A bulk donor with Weyl spin–orbit coupling, in a Zeeman field

In effective atomic units, H = ½p² + σ·p − σ_z − 1/r, with Pauli matrices σ. Enclose E, the second level with J_z = L_z + σ_z/2 = 1/2, in the 3D continuum.

Bounds are rounded outwards (lower ones down, upper ones up), and each ε up to which W ≥ 0 is proved is rounded down. Gaps and percentages come from the printed numbers.

Without the attraction, H₀ has the lowest band ½p² − √(p_x² + p_y² + (p_z − 1)²). At its minimum the spin lies along the field, and the energy is E₀ = −1²/2 − 1 = −1.5.

Giving 0.165p² to the attraction puts its second level in this sector, n = 2, at −0.125/0.33. Then the band of H₀ − 0.165p² starts at −1²/1.34 − 1 = −117/67. Together, E ≥ −2.1251.

To prove E ≥ ε, show that H − ε has at most one negative eigenvalue. For a share t of the kinetic energy, write H − ε = [t(p² + λ²)/2 − 1/r] + W. The bracket is diagonal in the Sturmians, which are Coulomb functions with the common exponent λ and ⟨1/r⟩ = 1, here times i^ℓ. Its entries are tλn − 1, with n = radial nodes + ℓ + 1, so only the first few are negative. If W ≥ 0, then W ≥ WP(PWP)⁻¹PW for any projector P (Aronszajn), and with P on a few Sturmians that leaves a finite matrix.

Now P takes all Sturmians with n ≤ N. The upper bound is Rayleigh–Ritz's in the same shells, with its own λ, and both are checked in interval arithmetic.
N | functions | λ | t | lower | upper | gap/binding | seconds, given λ
2 | 4 | 1.4 | 0.29 | −1.99 | −1.12 | 4.6 | 0.009
3 | 9 | 1.4 | 0.22 | −1.86 | −1.44 | 2.2 | 0.01
5 | 25 | 1.2 | 0.18 | −1.740 | −1.635 | 0.56 | 0.01
7 | 49 | 1.2 | 0.152 | −1.700 | −1.677 | 0.12 | 0.02
10 | 100 | 1.2 | 0.144 | −1.68833 | −1.68676 | 0.0084 | 0.03
14 | 196 | 1.2 | 0.14 | −1.687513 | −1.687478 | 1.9e-4 | 0.04
20 | 400 | 1.2 | 0.14 | −1.687494295 | −1.687494225 | 3.7e-7 | 0.2
The binding energy obeys 0.187494225 ≤ E₀ − E ≤ 0.187494295, and relative gaps use its lower end. The earlier lower bound falls short of the best upper one by 233% (shared kinetic energy).

Keeping only the lowest angular momenta, at N = 14 and the same λ, with t searched afresh:
max ℓ | its weight in ψ at N = 20 (uncertified) | lower | upper
0 | 0.0595 | −2.17 | −1.12
1 | 0.1010 | −1.90 | −1.50
2 | 0.2663 | −1.785 | −1.612
3 | 0.2754 | −1.758 | −1.645
4 | 0.1707 | −1.730 | −1.661

At N = 14 and λ = 1.2, a small t leaves more Sturmians with tλn < 1, and a large t makes W ≥ 0 fail sooner:
t | 1/(tλ) | W ≥ 0 is proved up to ε = | lower
0.01 | 83.3 | −1.5123 | none found
0.04 | 20.8 | −1.5497 | none found
0.08 | 10.4 | −1.6011 | −1.68765
0.14 | 5.95 | −1.6822 | −1.687513
0.28 | 2.98 | −1.8961 | −1.897

The best Ritz function's moments (uncertified) are ⟨1/r⟩ ≈ 0.361, ⟨r⟩ ≈ 3.93, ⟨σ·p⟩ ≈ −1.11 and ⟨σ_z⟩ ≈ 0.950.

Other levels, bounded the same way:
sector | level | lower | upper | level − E ≥ | ≤
J_z = −1/2 | 1 | −1.73288 | −1.73287 | −0.04539 | −0.04537
J_z = 3/2 | 1 | −1.70464 | −1.70463 | −0.01715 | −0.01713
J_z = −3/2 | 1 | −1.60071 | −1.60069 | 0.08678 | 0.08681
J_z = 1/2 | 1 | −2.18354 | −2.18353 | −0.49605 | −0.49603

Varying the Zeeman field:
Zeeman field | E₀ | binding at least | at most
0 | −0.5 | 0.43162 | 0.43163
0.5 | −1 | 0.23020 | 0.23021
1 | −1.5 | 0.18749 | 0.18750
2 | −2.5 | 0.16000 | 0.16001
4 | −4.5 | 0.14382 | 0.14383